Handy–Bessis bounds for the potential 1/r + 0.1r (five dimensions, ℓ = 0)

A particle in five dimensions has H = ½p² + V(r), with V = 1/r + 0.1r and ħ = m = 1. Its angular momentum is ℓ = 0. Bound the lowest level of this sector, E₀.

Bounds, including derived ones, are rounded outwards (lower ones down, upper ones up). Widths and widening factors come from the printed numbers.

The reduced radial function u obeys −0.5u″ + Uu = Eu, with U = r⁻² + r⁻¹ + 0.1r, and vanishes at the origin like r². The lowest state has no node, so μₜ = ∫rᵗ Gu dr, with G = r², are the moments of a positive measure. For a test function Gh, (H − E)Gh = GR with
  R = −0.5h″ − 2r⁻¹h′ + (0.1r + r⁻¹ − E)h.
At E = E₀, ∫GRu dr = 0. Taking h = rᵗ gives
  0.1μₜ₊₁ − Eμₜ + μₜ₋₁ − 0.5t(t + 3)μₜ₋₂ = 0
With μ₀ = 1, in terms of E and μ₁,
  μ₋₁ = E − 0.1μ₁
  μ₂ = −10 + 20E − 2μ₁ + 10Eμ₁
  μ₃ = 50 − 100E + 200E² − 10μ₁ − 20Eμ₁ + 100E²μ₁
  μ₄ = 100 + 300E − 1000E² + 2000E³ + 110μ₁ − 200Eμ₁ − 200E²μ₁ + 1000E³μ₁
  μ₅ = −1900 + 4800E + 1000E² − 10000E³ + 20000E⁴ − 180μ₁ + 2700Eμ₁ − 3000E²μ₁ − 2000E³μ₁ + 10000E⁴μ₁

Their Hankel matrix must be positive, also when weighted by r⁻¹. For instance,
  μ₂ − μ₁² = −10 + 20E − 2μ₁ + 10Eμ₁ − μ₁² ≥ 0
  μ₁μ₃ − μ₂² = −100 + 400E − 400E² + 10μ₁ + 180Eμ₁ − 200E²μ₁ − 14μ₁² + 20Eμ₁² ≥ 0
Where that fails, some h has R > 0, which the integral above forbids at E₀. At E = 0.76,
  h = r³ + 100r² − 2000r + 10000
  h′ = 3r² + 200r − 2000
  h″ = 6r + 200
  R = 0.1r⁴ + 9.24r³ − 275r² + 2611r − 10100 + 14000r⁻¹
R is positive for r > 0, with minimum 61 at r ≈ 3.96. As h > 0 too, the local energy E + R/h exceeds E, and E₀ > 0.76 (Barta).
At E = 0.848,
  h = r⁷ − 2000r⁵ + 61600r⁴ − 803000r³ + 5020000r² − 12770000r + 2780000
  h′ = 7r⁶ − 10000r⁴ + 246400r³ − 2409000r² + 10040000r − 12770000
  h″ = 42r⁵ − 40000r³ + 739200r² − 4818000r + 10040000
  R = 0.1r⁸ − 0.848r⁷ − 199r⁶ + 7821r⁵ − 134536.8r⁴ + 1284544r³ − 7199360r² + 23353960r − 40227440 + 28320000r⁻¹
R is positive for r > 0, with minimum 1800 at r ≈ 5.67. Here h changes sign at r ≈ 0.239 and 9.43. Kept only where h < 0, so that hR < 0, the test function is a trial state of energy below E, so E₀ < 0.848.
The table has the best bounds found as more moments are used, each with an exactly checked h. Diagonalization guides the search for E. The interval's width is relative to the first excitation energy in this sector, E₁ − E₀ ≈ 0.218.

moments up to | matrix size | E₀ | width | seconds
r² | 2 | ≥ 0.63 | — | 0.02
r⁴ | 3 | ≥ 0.78 | — | 0.02
r⁶ | 4 | [0.820, 0.97] | 0.69 | 0.03
r⁸ | 5 | [0.822, 0.845] | 0.11 | 0.04
r¹⁰ | 6 | [0.8336, 0.8385] | 0.022 | 0.04
r¹² | 7 | [0.83664, 0.8385] | 0.0085 | 0.05
r¹⁴ | 8 | [0.83701, 0.83723] | 0.0010 | 0.06
r¹⁶ | 9 | [0.83702, 0.837110] | 4.1×10⁻⁴ | 0.07
r²⁰ | 11 | [0.8370901, 0.8370932] | 1.4×10⁻⁵ | 0.1
r²⁴ | 13 | [0.83709068, 0.837090777] | 4.4×10⁻⁷ | 0.1
r²⁸ | 15 | [0.837090758, 0.837090762] | 1.8×10⁻⁸ | 0.2

With moments up to r¹⁰: leaving out the matrix weighted by r⁻¹ widens the interval to [0.830, 0.8385], by a factor of 1.7. Any positive factor may multiply both the measure and the test function, which changes the recursion. With moments up to r¹⁰, and factors scaled to the diagonalized state's size:

factor | E₀ | width
exp(−0.2r) | [0.8364, 0.8395] | 0.014
exp(−0.5r) | [0.8364, 0.83722] | 0.0038
exp(−1.3r) | [0.837071, 0.83730] | 0.0011

With the factor exp(−1.3r),
  R = −0.5h″ + (1.3 − 2r⁻¹)h′ + (0.1r − 0.845 + 3.6r⁻¹ − E)h
  0.1μₜ₊₁ − [0.845 + E]μₜ + 0.1(13t + 36)μₜ₋₁ − 0.5t(t + 3)μₜ₋₂ = 0
At E = 0.831,
  h = r⁵ + 10r⁴ − 10r³ + 80r² + 20r + 35
  h′ = 5r⁴ + 40r³ − 30r² + 160r + 20
  h″ = 20r³ + 120r² − 60r + 160
  R = 0.1r⁶ − 0.676r⁵ − 7.66r⁴ + 92.76r³ − 347.08r² + 555.98r − 360.66 + 86r⁻¹
R is positive for r > 0, with minimum 1.6 at r ≈ 5.66. Also h > 0, so E₀ > 0.831.
At E = 0.8375,
  h = r⁷ − 12r⁶ + 6r⁵ − 170r⁴ − 520r³ − 740r² − 1500r − 570
  h′ = 7r⁶ − 72r⁵ + 30r⁴ − 680r³ − 1560r² − 1480r − 1500
  h″ = 42r⁵ − 360r⁴ + 120r³ − 2040r² − 3120r − 1480
  R = 0.1r⁸ − 2.8825r⁷ + 33.49r⁶ − 198.895r⁵ + 618.625r⁴ − 815.1r³ − 424.95r² + 2558.75r − 2690.975 + 948r⁻¹
R is positive for r > 0, with minimum 4.4 at r ≈ 2.48. Here h changes sign at r ≈ 12.8, so E₀ < 0.8375.

moments up to | E₀ with this factor | width | seconds
r² | ≥ 0.49 | — | 0.02
r⁴ | [0.77, 1.22] | 2.1 | 0.04
r⁶ | [0.8329, 0.859] | 0.12 | 0.04
r⁸ | [0.8350, 0.83740] | 0.011 | 0.04
r¹⁰ | [0.837071, 0.83730] | 0.0011 | 0.05
r¹² | [0.837072, 0.8370924] | 9.4×10⁻⁵ | 0.05
r¹⁴ | [0.83709063, 0.8370923] | 7.7×10⁻⁶ | 0.06
r¹⁶ | [0.83709063, 0.837090771] | 6.5×10⁻⁷ | 0.07
r²⁰ | [0.837090758, 0.837090760] | 9.2×10⁻⁹ | 0.1

Perturbation theory about the Coulomb potential −1/r, whose lowest state is r² exp(−0.5r), multiplies that state by 1 + h₁ + h₂ + …, with
  h₁ = r − 0.1r²
  h₂ = (252r² − 52r³ + 3r⁴)/600
Its partial sums compare with the best bounds on E₀ as follows.

order | energy term | sum | (sum − nearer bound)/(E₁ − E₀)
0 and 1 | 0.875 | 0.8750 | 0.17
2 | −0.1 | 0.7750 | −0.28
3 | 0.32 | 1.0950 | 1.2
4 | −2.144 | −1.0490 | −8.7
5 | 19.4048 | 18.3558 | 80

Let E* be the lowest level for ℓ = 1. With test functions r³ exp(−1.3r) h,
  R = −0.5h″ + (1.3 − 3r⁻¹)h′ + (0.1r − 0.845 + 4.9r⁻¹ − E)h
  0.1μₜ₊₁ − [0.845 + E]μₜ + 0.1(13t + 49)μₜ₋₁ − 0.5t(t + 5)μₜ₋₂ = 0
  μ₋₁ = (169 + 200E − 20μ₁)/980
  μ₂ = (−55690 + 6000E + 7681μ₁ + 9800Eμ₁)/980
  μ₃ = (−8039610 − 10124000E + 1200000E² − 171911μ₁ + 3192400Eμ₁ + 1960000E²μ₁)/19600
At E = 0.93,
  h = r⁵ + 500r⁴ − 2000r³ + 7000r² − 6200r + 5000
  h′ = 5r⁴ + 2000r³ − 6000r² + 14000r − 6200
  h″ = 20r³ + 6000r² − 12000r + 14000
  R = 0.1r⁶ + 48.225r⁵ − 1076.1r⁴ + 9275r³ − 39645r² + 88005r − 96315 + 43100r⁻¹
R is positive for r > 0, with minimum 38 at r ≈ 3.72. Also h > 0, so E* > 0.93.
At E = 0.9363,
  h = r⁷ − 220r⁵ + 870r⁴ − 4800r³ + 4000r² − 8600r
  h′ = 7r⁶ − 1100r⁴ + 3480r³ − 14400r² + 8000r − 8600
  h″ = 42r⁵ − 4400r³ + 10440r² − 28800r + 8000
  R = 0.1r⁸ − 1.7813r⁷ − 8r⁶ + 436.886r⁵ − 4537.731r⁴ + 23237.24r³ − 65885.2r² + 102919.18r − 81320 + 25800r⁻¹
R is positive for r > 0, with minimum 12 at r ≈ 2.99. Here h changes sign at r ≈ 13.4, so E* < 0.9363.
Moments up to r²⁰ put E* in [0.935718933, 0.935718935], and E* − E₀ in [0.098628173, 0.098628177].